A ladder of bounds on the lowest ¹A₁g, ³Eu and ¹Eu levels of two electrons on four charges 2/3 (square, R = 2.5 bohr)

Two electrons move in the continuum around fixed point charges: X(1), X(2), X(3) and X(4) go round a square of side R, where R = 2.5. In atomic units Ĥ = h₁ + h₂ + 1/r₁₂, with h = −∇²/2 − (2/3)/r_X(1) − (2/3)/r_X(2) − (2/3)/r_X(3) − (2/3)/r_X(4). Energies omit the Coulomb energy among the centres, 4·(4/9)/2.5 + 2·(4/9)/3.5355 ≈ 0.963. The point group is D4h, with X(1) at (1.77, 0, 0), X(2) at (0, 1.77, 0), X(3) at (−1.77, 0, 0) and X(4) at (0, −1.77, 0). In each of the sectors ¹A₁g (totally symmetric), ³Eu (transforming like x) and ¹Eu, the levels are E₀ ≤ E₁ ≤ …, with each multiplet counted once. Enclose E₀.

Bounds are rounded outwards (lower ones and ρ down, upper ones up). Percentage gaps come from the printed numbers.

The simplest bound unites the centres. With the hydrogen-like g_A = −∇²/2 − (8/3)/r_A, h = (1/4)g_X(1) + (1/4)g_X(2) + (1/4)g_X(3) + (1/4)g_X(4), so dropping the repulsion and filling each g's shells gives at least −64/9 for singlets (1s²) and −40/9 for triplets (1s 2s). The states of h below −0.171 are counted by the eigenvalues above 1 of its Birman–Schwinger kernel. Expanding that in 1540 Sturmians, with a bound on the rest, shows that eigenvalue number 30 is at most 0.956, so there are only 29: 5×a₁g + 5×eu + 4×a₂u + 2×b₁g + 2×b₂g + 2×eg + b₂u + b₁u. Gaussian orbitals |i⟩ approximate those, and 2×a₁g + b₁g + 2×eu + b₂g + eg more allow for correlation. Bounds on their residuals prove h ≥ Σ eᵢ|i⟩⟨i| − 0.171(1 − P), where P projects on all 39. These are the main ones used below, with their radius about the centre of charge and their e:

orbital | √⟨r²⟩ | e
1a₁g | 2.01 | −1.0841
1eu | 2.63 | −0.7708
2a₁g | 4.6 | −0.4615
3a₁g | 4.7 | −0.3607
2eu | 5.9 | −0.3472
3eu | 6.7 | −0.2340
4eu | 7.3 | −0.2171

¹A₁g has 7·8/2 (a₁g⊗a₁g) + 7·8/2 (eu⊗eu) + 4·5/2 (a₂u⊗a₂u) + 3·4/2 (b₁g⊗b₁g) + 3·4/2 (b₂g⊗b₂g) + 3·4/2 (eg⊗eg) + 1·2/2 (b₂u⊗b₂u) + 1·2/2 (b₁u⊗b₁u) = 86 configurations. ³Eu has 7·7 (a₁g⊗eu) + 7·3 (eu⊗b₁g) + 7·3 (eu⊗b₂g) + 4·3 (a₂u⊗eg) + 3·1 (eg⊗b₂u) + 3·1 (eg⊗b₁u) = 109 configurations. ¹Eu has 7·7 (a₁g⊗eu) + 7·3 (eu⊗b₁g) + 7·3 (eu⊗b₂g) + 4·3 (a₂u⊗eg) + 3·1 (eg⊗b₂u) + 3·1 (eg⊗b₁u) = 109 configurations. Without repulsion a configuration has its bare energy, the sum of its e. A state with an electron outside P is only known to lie above −1.0841 − 0.171 = −1.2551, a ceiling on every bound from these orbitals. Bazley's projection restores part of the repulsion: by Cauchy–Schwarz, 1/r₁₂ is at least the operator that is (Q r₁₂ Q)⁻¹ on a set Q of configurations and 0 elsewhere, so that replacement lowers every level.

Alone in Q, a configuration is lifted by 1/⟨r₁₂⟩, which is less than its true ⟨1/r₁₂⟩, while the others stay at their bare energies. The lowest few are:

sector | configuration | bare | ⟨r₁₂⟩ | bare + 1/⟨r₁₂⟩ | ⟨1/r₁₂⟩
¹A₁g | (1a₁g)² | −1.0841 − 1.0841 = −2.1682 | 2.608 | −1.78 | 0.493
¹A₁g | 1a₁g 2a₁g | −1.0841 − 0.4615 = −1.5456 | 4.563 | −1.33 | 0.306
¹A₁g | (1eu)² | −0.7708 − 0.7708 = −1.5416 | 3.313 | −1.24 | 0.440
¹A₁g | 1a₁g 3a₁g | −1.0841 − 0.3607 = −1.4448 | 4.732 | −1.23 | 0.261
³Eu | 1a₁g 1eu | −1.0841 − 0.7708 = −1.8549 | 3.553 | −1.57 | 0.320
³Eu | 1a₁g 2eu | −1.0841 − 0.3472 = −1.4313 | 5.834 | −1.26 | 0.203
³Eu | 1a₁g 3eu | −1.0841 − 0.2340 = −1.3181 | 6.550 | −1.17 | 0.179
³Eu | 1a₁g 4eu | −1.0841 − 0.2171 = −1.3012 | 7.205 | −1.16 | 0.159
¹Eu | 1a₁g 1eu | −1.0841 − 0.7708 = −1.8549 | 2.541 | −1.46 | 0.517
¹Eu | 1a₁g 2eu | −1.0841 − 0.3472 = −1.4313 | 5.801 | −1.26 | 0.227
¹Eu | 1a₁g 3eu | −1.0841 − 0.2340 = −1.3181 | 6.545 | −1.17 | 0.182
¹Eu | 1a₁g 4eu | −1.0841 − 0.2171 = −1.3012 | 7.203 | −1.16 | 0.160

With Q made of all configurations of the lowest orbitals (29 s in all), each sector's first two levels are bounded as follows:

orbitals | size of Q in ¹A₁g | E₀ ≥ | E₁ ≥ | size of Q in ³Eu | E₀ ≥ | E₁ ≥ | size of Q in ¹Eu | E₀ ≥ | E₁ ≥
1 | 1 | −1.7849 | −1.5456 | 0 | −1.8549 | −1.4313 | 0 | −1.8549 | −1.4313
3 | 2 | −1.7747 | −1.5456 | 1 | −1.5735 | −1.4313 | 1 | −1.4615 | −1.4313
4 | 3 | −1.7730 | −1.5456 | 1 | −1.5735 | −1.4313 | 1 | −1.4615 | −1.4313
5 | 4 | −1.7726 | −1.5456 | 2 | −1.5718 | −1.4313 | 2 | −1.4564 | −1.4313
7 | 7 | −1.7660 | −1.4448 | 4 | −1.5664 | −1.4313 | 4 | −1.4538 | −1.4313
12 | 13 | −1.7647 | −1.3357 | 11 | −1.5639 | −1.3181 | 11 | −1.4505 | −1.3181
17 | 24 | −1.7626 | −1.3090 | 23 | −1.5628 | −1.3012 | 23 | −1.4498 | −1.3012
29 | 51 | −1.7618 | −1.3085 | 57 | −1.5619 | −1.2559 | 57 | −1.4479 | ceiling
33 | 66 | −1.7567 | −1.3057 | 78 | −1.5594 | −1.2552 | 78 | −1.4463 | ceiling
39 | 86 | −1.7539 | −1.3044 | 109 | −1.5558 | ceiling | 109 | −1.4383 | ceiling

For a normalized ψ of K symmetrized correlated Gaussians, λ = ⟨Ĥ⟩ is an upper bound and r = (Ĥ − λ)ψ is the residual. If λ < ρ ≤ E₁, then (Ĥ − E₀)(Ĥ − ρ) ≥ 0, which gives Temple's E₀ ≥ λ − ‖r‖²/(ρ − λ). Even with half its kinetic energy, h is certified to stay above −1.33. So with T the electrons' kinetic energy and any s > 0, Ĥ + c ≥ (T + s)/2 for c = 2.66 + s/2. Dividing the product by Ĥ + c discounts the residual's short wavelengths, and gives the weighted bound E₀ ≥ λ − μ(ρ + c)/(ρ − λ) for a certified μ ≥ 2⟨r|(T + s)⁻¹|r⟩. Both norms are rounded up far enough to cover the rounding of λ.

¹A₁g has ρ = −1.305, s = 0.5 and c = 2.91:

K | λ | ‖r‖² | μ | Temple's bound | weighted bound | seconds
2 | −1.729 | 0.201 | 0.0386 | −2.204 | −1.876 | 0.2
4 | −1.7409 | 0.115 | 0.00947 | −2.005 | −1.7758 | 0.6
8 | −1.74385 | 0.0614 | 0.00270 | −1.884 | −1.75373 | 1.3
16 | −1.74483 | 0.0296 | 0.000354 | −1.8122 | −1.74613 | 3.4
32 | −1.744954 | 0.0115 | 4.59×10⁻⁵ | −1.7711 | −1.745122 | 7.8
64 | −1.7449683 | 0.00513 | 3.82×10⁻⁶ | −1.7567 | −1.7449823 | 25
128 | −1.74496947 | 0.00206 | 4.22×10⁻⁷ | −1.74966 | −1.74497101 | 93

In the last row ρ − λ = 0.43996947, so the weighted bound subtracts 4.22×10⁻⁷·1.605/0.43996947 ≤ 0.00000154.

³Eu has ρ = −1.256, s = 0.5 and c = 2.91:

K | λ | ‖r‖² | μ | Temple's bound | weighted bound | seconds
2 | −1.529 | 0.190 | 0.0445 | −2.225 | −1.799 | 0.2
4 | −1.5457 | 0.129 | 0.0151 | −1.991 | −1.6320 | 0.4
8 | −1.5499 | 0.0762 | 0.00639 | −1.810 | −1.5859 | 0.8
16 | −1.55228 | 0.0521 | 0.00137 | −1.729 | −1.55993 | 2.1
32 | −1.55276 | 0.0240 | 0.000201 | −1.6337 | −1.55389 | 4.6
64 | −1.552833 | 0.00850 | 2.13×10⁻⁵ | −1.5815 | −1.552952 | 15
128 | −1.5528403 | 0.00400 | 3.15×10⁻⁶ | −1.5664 | −1.5528579 | 49

In the last row ρ − λ = 0.2968403, so the weighted bound subtracts 3.15×10⁻⁶·1.654/0.2968403 ≤ 0.0000176.

¹Eu has ρ = −1.256, s = 0.5 and c = 2.91:

K | λ | ‖r‖² | μ | Temple's bound | weighted bound | seconds
2 | −1.389 | 0.209 | 0.0780 | −2.97 | −2.360 | 0.2
4 | −1.410 | 0.163 | 0.0334 | −2.47 | −1.769 | 0.4
8 | −1.423 | 0.113 | 0.0112 | −2.100 | −1.534 | 0.9
16 | −1.4269 | 0.0567 | 0.00226 | −1.759 | −1.4488 | 1.9
32 | −1.42781 | 0.0302 | 0.000440 | −1.604 | −1.43205 | 4.9
64 | −1.427957 | 0.0138 | 5.25×10⁻⁵ | −1.5083 | −1.428462 | 14
128 | −1.4279745 | 0.00514 | 6.89×10⁻⁶ | −1.4579 | −1.4280408 | 49

In the last row ρ − λ = 0.1719745, so the weighted bound subtracts 6.89×10⁻⁶·1.654/0.1719745 ≤ 0.0000663.

Here are the lower bounds together. In brackets is each one's gap to the best upper bound, relative to the ionization energy (the ion's ground energy, from a separate trial function, less this level's upper bound: −1.084 + 1.744 = 0.660 for ¹A₁g, −1.084 + 1.552 = 0.468 for ³Eu, −1.084 + 1.427 = 0.343 for ¹Eu).

method | ¹A₁g | ³Eu | ¹Eu
united centres | −7.112 (813%) | −4.445 (618%) | −7.112 (1657%)
bare | −2.1682 (64%) | −1.8549 (65%) | −1.8549 (124%)
Bazley, one configuration | −1.7849 (6.1%) | −1.5735 (4.4%) | −1.4615 (9.8%)
Bazley, 39 orbitals | −1.7539 (1.4%) | −1.5558 (0.63%) | −1.4383 (3.0%)
Temple | −1.74966 (0.71%) | −1.5664 (2.9%) | −1.4579 (8.7%)
weighted | −1.74497101 (0.00023%) | −1.5528579 (0.0038%) | −1.4280408 (0.019%)
E₀ ∈ | [−1.74497101, −1.74496947] | [−1.5528579, −1.5528403] | [−1.4280408, −1.4279745]

³Eu − ¹A₁g is in [0.19211157, 0.19213071], and the first row whose bound on ³Eu proves that order is "Bazley, one configuration". ¹Eu − ¹A₁g is in [0.31692867, 0.31699651], and the first row whose bound on ¹Eu proves that order is "Bazley, one configuration". Adding at most 0.963 for the centres puts ¹A₁g below −0.781, at least 0.336 below separated centres with one 1s electron on a charge 2/3 and one 1s electron on another charge 2/3 (−2/9 − 2/9 = −4/9), which is not the only way to break up. Adding at most 0.963 for the centres puts ³Eu below −0.589, at least 0.144 below separated centres with one 1s electron on a charge 2/3 and one 1s electron on another charge 2/3. The lowest triplet is ³Eu, as the same methods give ³A₂u ≥ −1.3819, ³A₁g ≥ −1.3271, ³B₁g ≥ −1.2963 and at least −1.2566 in every other sector. The last trial functions have these means, which are not bounds (Σ runs over the electrons, and equivalent centres are averaged):

state | kinetic energy | r₁₂ | 1/r₁₂ | Σ1/r_X(1)
¹A₁g | 0.582 | 3.27 | 0.367 | 1.010
³Eu | 0.738 | 3.98 | 0.283 | 0.965
¹Eu | 0.645 | 3.60 | 0.347 | 0.907